Two strictly correlated electrons in a row of two model atoms

On a continuous line, the density ρ is a sum of normalized peaks, with weights 1 for exp(−2|x|) and 1 for exp(−2|x − 4|). Pairs at distance d repel with w = 1/(d + 1). V is the least mean repulsion of any plan, a joint distribution of the two positions with density ρ.

Bounds on the repulsion are rounded outwards (lower ones down, upper ones up). Gaps come from the printed numbers.

Let N(x) be the mean number to the left of x. For falling, convex w, Seidl's plan is optimal (Colombo, De Pascale and Di Marino): draw t uniformly from (0, 1), and put the electrons where N(x) = t and t + 1. It keeps the count in every interval as steady as whole numbers allow. Here the electrons' territories meet at x = 2.00.

To bound its energy, cut t into K equal slices. Since w is convex, a pair's mean repulsion in a slice is at least w at its mean distance (Jensen), and at most the chord of w there, drawn across all distances that the positions' ranges allow (w at the least, if they are unbounded). For K = 5, with the chords from unrounded positions:
t | ranges of the positions | mean positions | repulsion ≥ | ≤
0 to 0.2 | −∞ to −0.46, 2.00 to 3.54 | −0.958, 3.087 | 0.1982 | 0.2892
0.2 to 0.4 | −0.46 to −0.11, 3.54 to 3.89 | −0.265, 3.736 | 0.1999 | 0.2010
0.4 to 0.6 | −0.11 to 0.11, 3.89 to 4.11 | −0.0002, 4.0002 | 0.1999 | 0.2004
0.6 to 0.8 | 0.11 to 0.46, 4.11 to 4.46 | 0.264, 4.265 | 0.1999 | 0.2010
0.8 to 1 | 0.46 to 2.00, 4.46 to ∞ | 0.913, 4.958 | 0.1982 | 0.2892

Averaging over the slices, with the last upper bound standing for V in gap/V:
K | V ≥ | V ≤ | gap/V | time
1 | 0.199 | 1.000 | 402% | 0.01 s
2 | 0.199 | 0.334 | 68% | <0.01 s
5 | 0.19922 | 0.23616 | 19% | 0.02 s
20 | 0.1992 | 0.2042 | 2.5% | 0.03 s
100 | 0.19932 | 0.19981 | 0.25% | 0.2 s
500 | 0.199336 | 0.199398 | 0.031% | 0.8 s

The dual certificate is the Kantorovich potential u, whose slope at x is the leftward force from the other electron when one is at x. With u(−∞) = 0, uncertified and from unrounded positions:
x | ρ | N(x) | the other | u′ | u
−1.5 | 0.050 | 0.025 | 2.6 | 0.039 | 0.217
−1 | 0.14 | 0.068 | 3.0 | 0.040 | 0.237
−0.5 | 0.37 | 0.184 | 3.5 | 0.040 | 0.257
0 | 1.0 | 0.500 | 4.0 | 0.040 | 0.277
0.5 | 0.37 | 0.817 | 4.5 | 0.040 | 0.297
1 | 0.14 | 0.934 | 5.0 | 0.040 | 0.317
1.5 | 0.057 | 0.978 | 5.6 | 0.039 | 0.337
2.5 | 0.057 | 1.022 | −1.6 | −0.039 | 0.337
3 | 0.14 | 1.066 | −1.0 | −0.040 | 0.317
3.5 | 0.37 | 1.183 | −0.5 | −0.040 | 0.297
4 | 1.0 | 1.500 | 0.0 | −0.040 | 0.277
4.5 | 0.37 | 1.816 | 0.5 | −0.040 | 0.257
5 | 0.14 | 1.932 | 1.0 | −0.040 | 0.237
5.5 | 0.050 | 1.975 | 1.4 | −0.039 | 0.217

Moving the peaks, with their shapes fixed (K = 200):
centres | V ≥ | V ≤
0, 2 | 0.32055 | 0.32082
0, 3 | 0.24724 | 0.24747
0, 6 | 0.14280 | 0.14302
0, 8 | 0.11110 | 0.11138